At which order in the interaction does each density-matrix bound fail? Acrylamide (C₃H₅NO), (6e, 5o)

The model geometry is planar Cs, with these bond lengths in Å: C1–C2 1.32; C2–C3 1.49; C3–N 1.36; C3–O 1.21; C1–H1 1.08; C1–H2 1.08; C2–H3 1.08; N–H4 1.01; N–H5 1.00. Angles: C3–C2–C1 121°, N–C3–C2 114°, O–C3–C2 124°, H3–C2–C1 122°, H1–C1–C2 120°, H2–C1–C2 123°, H4–N–C3 119°, H5–N–C3 123°. Dihedrals: N–C3–C2–C1 180°, C3–C2–C1–H1 0°, H4–N–C3–C2 180°. H is the Coulomb Hamiltonian of 6 electrons in the 5 active orbitals of a ¹A′ CASSCF/def2-SVP solution, with 16 inner orbitals (16 a′) kept full. The orbitals listed are the canonical Hartree–Fock orbitals of this H. This finite model is defined by its integrals in double precision, and its lower bounds say nothing about the continuum.

Orbitals (Cs labels; main atomic weights):
1 (a″): π(C3–N, C3–O); C3 2p 37%, O 2p 30%, N 2p 26%
2 (a″): nonbonding π; N 2p 63%, O 2p 25%
3 (a″): π(C1–C2); C2 2p 41%, C1 2p 39%
4 (a″): π*(C1–C2); C1 2p 49%, C2 2p 32%
5 (a″): π*(C–C, C–N, C–O); C3 2p 49%, O 2p 19%

The determinant Φ with occupations |22200⟩ lies at −245.6373 hartree. E is H's lowest singlet eigenvalue, in millihartree (mEh) from there, and −E will be called the correlation energy. Now let F be Φ's Fock operator and H(λ) = F + λ(H − F), with integrals again in double precision. E(λ) is its lowest singlet eigenvalue minus ⟨Φ|H(λ)|Φ⟩. How do the lower bounds on E(λ)/λ² depend on λ?

Energy bounds are rounded outwards (lower ones down, upper ones up). The gaps and percentages that follow come from the printed numbers, and are rounded up where marked ≤.

⟨H⟩ is linear in the one- and two-electron density matrices (the moments), so its minimum under conditions that every state obeys is a lower bound, here certified in interval arithmetic. The minimizing moments are called the optimum. With annihilators a, occupations n = a†a and their total N, ⟨B†B⟩ ≥ 0 for any linear combination B of monomials aa (D), a†a† (Q) or a†a (G). For aaa (T1) or a†aa (T2), the three-electron terms cancel in ⟨B†B + BB†⟩ ≥ 0. The moments are spin-invariant, and obey the sum rules ⟨X(N − 6)⟩ = ⟨XS_z⟩ = 0 for X = 1 or a†a.

The orbital energies are −577, −410, −391, 187, 426 mEh. As λ → 0, E/λ² tends to the MP2 energy. In it, moving electrons i,j → a,b gives −c(x² + y² − xy)/Δ, with the repulsion integrals x = (i,a|j,b) and y = (i,b|j,a), the rise Δ in orbital energies, and c = 1, 2 or 4 orderings of the indices. The largest terms are:
3,3 → 4,4: (3,4|3,4) = 101, so −101²/1156 = −8.8
1,1 → 5,5: (1,5|1,5) = 82, so −82²/2006 = −3.4
2,3 → 4,5: (2,4|3,5) = −34 and (2,5|3,4) = −28, so −4×(34² + 28² − 34×28)/1414 = −2.8
2,2 → 5,5: (2,5|2,5) = 60, so −60²/1672 = −2.2
1,3 → 4,5: (1,4|3,5) = −33 and (1,5|3,4) = −19, so −4×(33² + 19² − 33×19)/1581 = −2.1
3,3 → 5,5: (3,5|3,5) = 55, so −55²/1634 = −1.9
1,1 → 4,5: (1,4|1,5) = 36, so −2×36²/1767 = −1.5
From unrounded integrals, all terms add up to −32.23 (uncertified).

Bounds on E/λ², from above by the numerically exact full-CI state Ψ, with each gap as a share of that correlation energy. Pauli caps each spin orbital at one electron, and – was not solved.
λ | weight of Φ | upper | D+Pauli | DQ | DG | DQG | DQG+T1 | DQG+T1+T2
1/32 | 0.99998 | −32.6616 | −32136 (98291%) | −58.2 (78%) | −33.523 (2.6%) | −32.960 (0.91%) | −32.6634 (0.0055%) | –
1/16 | 0.99991 | −33.1033 | −16138 (48650%) | −58.6 (77%) | −33.984 (2.7%) | −33.407 (0.92%) | −33.1050 (0.0051%) | –
1/8 | 0.9996 | −34.0250 | −8139 (23821%) | −59.4 (75%) | −34.952 (2.7%) | −34.341 (0.93%) | −34.0268 (0.0053%) | −34.0251 (≤ 0.00030%)
1/4 | 0.9982 | −36.0368 | −4138 (11383%) | −61.2 (70%) | −37.111 (3.0%) | −36.381 (0.96%) | −36.0409 (0.011%) | −36.0369 (≤ 0.00028%)
1/2 | 0.9909 | −40.8916 | −2138 (5128%) | −65.1 (59%) | −42.547 (4.0%) | −41.319 (1.0%) | −40.9081 (0.040%) | −40.8917 (≤ 0.00025%)
1 | 0.932 | −55.8691 | −1145 (1949%) | −75.30 (35%) | −60.23 (7.8%) | −56.595 (1.3%) | −55.9481 (0.14%) | −55.8696 (0.00089%)
2 | 0.021 | −134.9751 | −696 (416%) | −309.6 (129%) | −158.0 (17%) | −135.907 (0.69%) | −135.0369 (0.046%) | −134.9804 (0.0039%)
−1/2 | 0.9962 | −26.6660 | −2351 (8716%) | −53.1 (99.1%) | −27.391 (2.7%) | −26.925 (0.97%) | −26.6894 (0.088%) | −26.6661 (≤ 0.00038%)
−1 | 0.989 | −22.7944 | −1291 (5564%) | −52.1 (129%) | −23.505 (3.1%) | −23.061 (1.2%) | −22.8528 (0.26%) | −22.7946 (≤ 0.00088%)
seconds at λ = 1 | – | – | 0.01 | 0.03 | 0.03 | 0.05 | 0.07 | 0.3

If a gap in E goes as λᵖ, then doubling λ multiplies the gap in E/λ² by 2ᵖ⁻².
conditions | λ | p
D+Pauli | 1/32 to 1/16 | 2 + log₂(16104.8967/32103.3384) = 1.0
DQ | 1/32 to 1/16 | 2 + log₂(25.4967/25.5384) = 2.0
DG | 1/32 to 1/16 | 2 + log₂(0.8807/0.8614) = 2.0
DQG | 1/32 to 1/16 | 2 + log₂(0.3037/0.2984) = 2.0
DQG+T1 | 1/32 to 1/16 | 2 + log₂(0.0017/0.0018) = 1.9
To judge by these couplings: D+Pauli fails already at first order; DQ, DG, DQG and DQG+T1 get the second-order (MP2) term wrong; DQG+T1+T2 is too tight to measure.

An eigenvalue is the least value of a condition's mean square over B with coefficients of norm 1. These are uncertified, like the moments below (– if above −10⁻⁵).
λ | 1/8 | 1/4 | 1/2 | 1 | 2 | −1/2 | −1
G at the DQ optimum | −0.0020 | −0.0085 | −0.038 | −0.19 | −1.0 | −0.021 | −0.058
T1 at the DQG optimum | −0.00002 | −0.00007 | −0.00035 | −0.0027 | −0.058 | −0.00017 | −0.00050
T2 at the DQG optimum | −0.00003 | −0.00012 | −0.00058 | −0.0045 | −0.089 | −0.00028 | −0.00084

At λ = 1/4, the DQ optimum violates G, for example on orbitals 4 [π*(C1–C2)] and 5 [π*(C–C, C–N, C–O)]. Take B₁ = a†₅↓a₄↓ and B₂ = a†₄↑a₅↑.
rounded mean of | Ψ | DQ
B₁†B₁ = n₄↓(1−n₅↓) = n₄↓ − n₄↓n₅↓ | 0.0011 | 0.0000
B₂†B₂ = (1−n₄↑)n₅↑ = n₅↑ − n₄↑n₅↑ | 0.0007 | 0.0000
B₁†B₂ = a†₄↓a₅↓a†₄↑a₅↑ = a†₄↑a†₄↓a₅↓a₅↑ | 0.0003 | 0.0007
In the last column B₁ has a mean square of about zero, which by Cauchy–Schwarz leaves no room for such a cross term. For B = B₁ − B₂, ⟨B†B⟩ = 0.0000 + 0.0000 − 2×0.0007 = −0.0014, against 0.0012 in Ψ.

At λ = 1/4, the DQG optimum violates T1, for example on orbitals 1 [π(C3–N, C3–O)], 3 [π(C1–C2)], 4 [π*(C1–C2)] and 5 [π*(C–C, C–N, C–O)]. Take B₁ = a₅↑a₄↓a₁↑, B₂ = a₅↑a₄↓a₃↑ and B₃ = a₅↑a₄↑a₃↓ (braces are anticommutators).
rounded mean of | Ψ | DQG
{B₁†, B₁} = n₁↑n₄↓n₅↑ + (1−n₁↑)(1−n₄↓)(1−n₅↑) = 1 − n₁↑ − n₄↓ − n₅↑ + n₁↑n₄↓ + n₁↑n₅↑ + n₄↓n₅↑ | 0.000244 | 0.000225
{B₂†, B₂} = n₃↑n₄↓n₅↑ + (1−n₃↑)(1−n₄↓)(1−n₅↑) | 0.000187 | 0.000120
{B₃†, B₃} = n₃↓n₄↑n₅↑ + (1−n₃↓)(1−n₄↑)(1−n₅↑) | 0.000015 | 0.000015
{B₁†, B₂} = [n₄↓n₅↑ − (1−n₄↓)(1−n₅↑)]a†₁↑a₃↑ = −(1 − n₄↓ − n₅↑)a†₁↑a₃↑ | 0.000031 | 0.000049
{B₁†, B₃} = [n₅↑ + (1−n₅↑)]a†₁↑a†₄↓a₄↑a₃↓ = a†₁↑a†₄↓a₄↑a₃↓ | −0.000031 | −0.000047
{B₂†, B₃} = [n₅↑ + (1−n₅↑)]a†₃↑a†₄↓a₄↑a₃↓ = a†₃↑a†₄↓a₄↑a₃↓ | 0.000028 | 0.000050
For B = B₁ − B₂ + 2B₃, the last column gives ⟨B†B + BB†⟩ = 0.000225 + 0.000120 + 4×0.000015 − 2×0.000049 − 4×0.000047 − 4×0.000050 = −0.000081, against 0.000193 in Ψ.

At λ = 1/4, the DQG optimum violates T2, for example on orbitals 3 [π(C1–C2)], 4 [π*(C1–C2)] and 5 [π*(C–C, C–N, C–O)]. Take B₁ = a†₃↓a₅↑a₃↑, B₂ = a†₄↓a₅↑a₄↑ and B₃ = a†₅↓a₅↑a₄↑.
rounded mean of | Ψ | DQG
{B₁†, B₁} = n₃↑(1−n₃↓)n₅↑ + (1−n₃↑)n₃↓(1−n₅↑) = n₃↓ − n₃↑n₃↓ + n₃↑n₅↑ − n₃↓n₅↑ | 0.000195 | 0.000130
{B₂†, B₂} = n₄↑(1−n₄↓)n₅↑ + (1−n₄↑)n₄↓(1−n₅↑) | 0.000015 | 0.000016
{B₃†, B₃} = n₄↑n₅↑(1−n₅↓) + (1−n₄↑)(1−n₅↑)n₅↓ | 0.000015 | 0.000012
{B₁†, B₂} = [n₅↑ + (1−n₅↑)]a†₃↑a†₄↓a₄↑a₃↓ = a†₃↑a†₄↓a₄↑a₃↓ | 0.000028 | 0.000050
{B₁†, B₃} = [n₅↑ + (1−n₅↑)]a†₃↑a†₅↓a₄↑a₃↓ = a†₃↑a†₅↓a₄↑a₃↓ | 0.000033 | 0.000050
{B₂†, B₃} = −[n₄↑n₅↑ − (1−n₄↑)(1−n₅↑)]a†₅↓a₄↓ = (1 − n₄↑ − n₅↑)a†₅↓a₄↓ | 0.000000 | −0.000004
For B = B₁ − B₂ − B₃, the last column gives ⟨B†B + BB†⟩ = 0.000130 + 0.000016 + 0.000012 − 2×0.000050 − 2×0.000050 − 2×0.000004 = −0.000050, against 0.000103 in Ψ.

At λ = 2, the DQ optimum violates G, for example on orbitals 1 [π(C3–N, C3–O)], 3 [π(C1–C2)], 4 [π*(C1–C2)] and 5 [π*(C–C, C–N, C–O)]. Take B₁ = a†₃↑a₅↓ and B₂ = a†₁↑a₄↓.
rounded mean of | Ψ | DQ
B₁†B₁ = (1−n₃↑)n₅↓ = n₅↓ − n₃↑n₅↓ | 0.101 | −0.022
B₂†B₂ = (1−n₁↑)n₄↓ = n₄↓ − n₁↑n₄↓ | 0.063 | −0.085
B₁†B₂ = a†₅↓a₃↑a†₁↑a₄↓ = −a†₁↑a†₅↓a₄↓a₃↑ | −0.025 | −0.256
The last column's −0.085 for B₂ is already impossible, and the cross term makes it worse. For B = B₁ + B₂, ⟨B†B⟩ = −0.022 − 0.085 − 2×0.256 = −0.619, against 0.114 in Ψ.

At λ = −1, the DG optimum violates Q, for example on orbitals 1 [π(C3–N, C3–O)], 4 [π*(C1–C2)] and 5 [π*(C–C, C–N, C–O)]. Take B₁ = a†₁↑a†₄↑ and B₂ = a†₁↑a†₅↑.
rounded mean of | Ψ | DG
B₁†B₁ = (1−n₁↑)(1−n₄↑) = 1 − n₁↑ − n₄↑ + n₁↑n₄↑ | 0.00159 | 0.00104
B₂†B₂ = (1−n₁↑)(1−n₅↑) = 1 − n₁↑ − n₅↑ + n₁↑n₅↑ | 0.00089 | 0.00020
B₁†B₂ = −(1 − n₁↑)a†₅↑a₄↑ | −0.00095 | −0.00079
In the last column the cross term's size exceeds the Cauchy–Schwarz limit √(0.00104×0.00020) = 0.00046. For B = B₁ + B₂, ⟨B†B⟩ = 0.00104 + 0.00020 − 2×0.00079 = −0.00034, against 0.00058 in Ψ.

The DQ gap is 4.5 times the DG gap with repulsion (λ = 1), and 41 times it with attraction (λ = −1).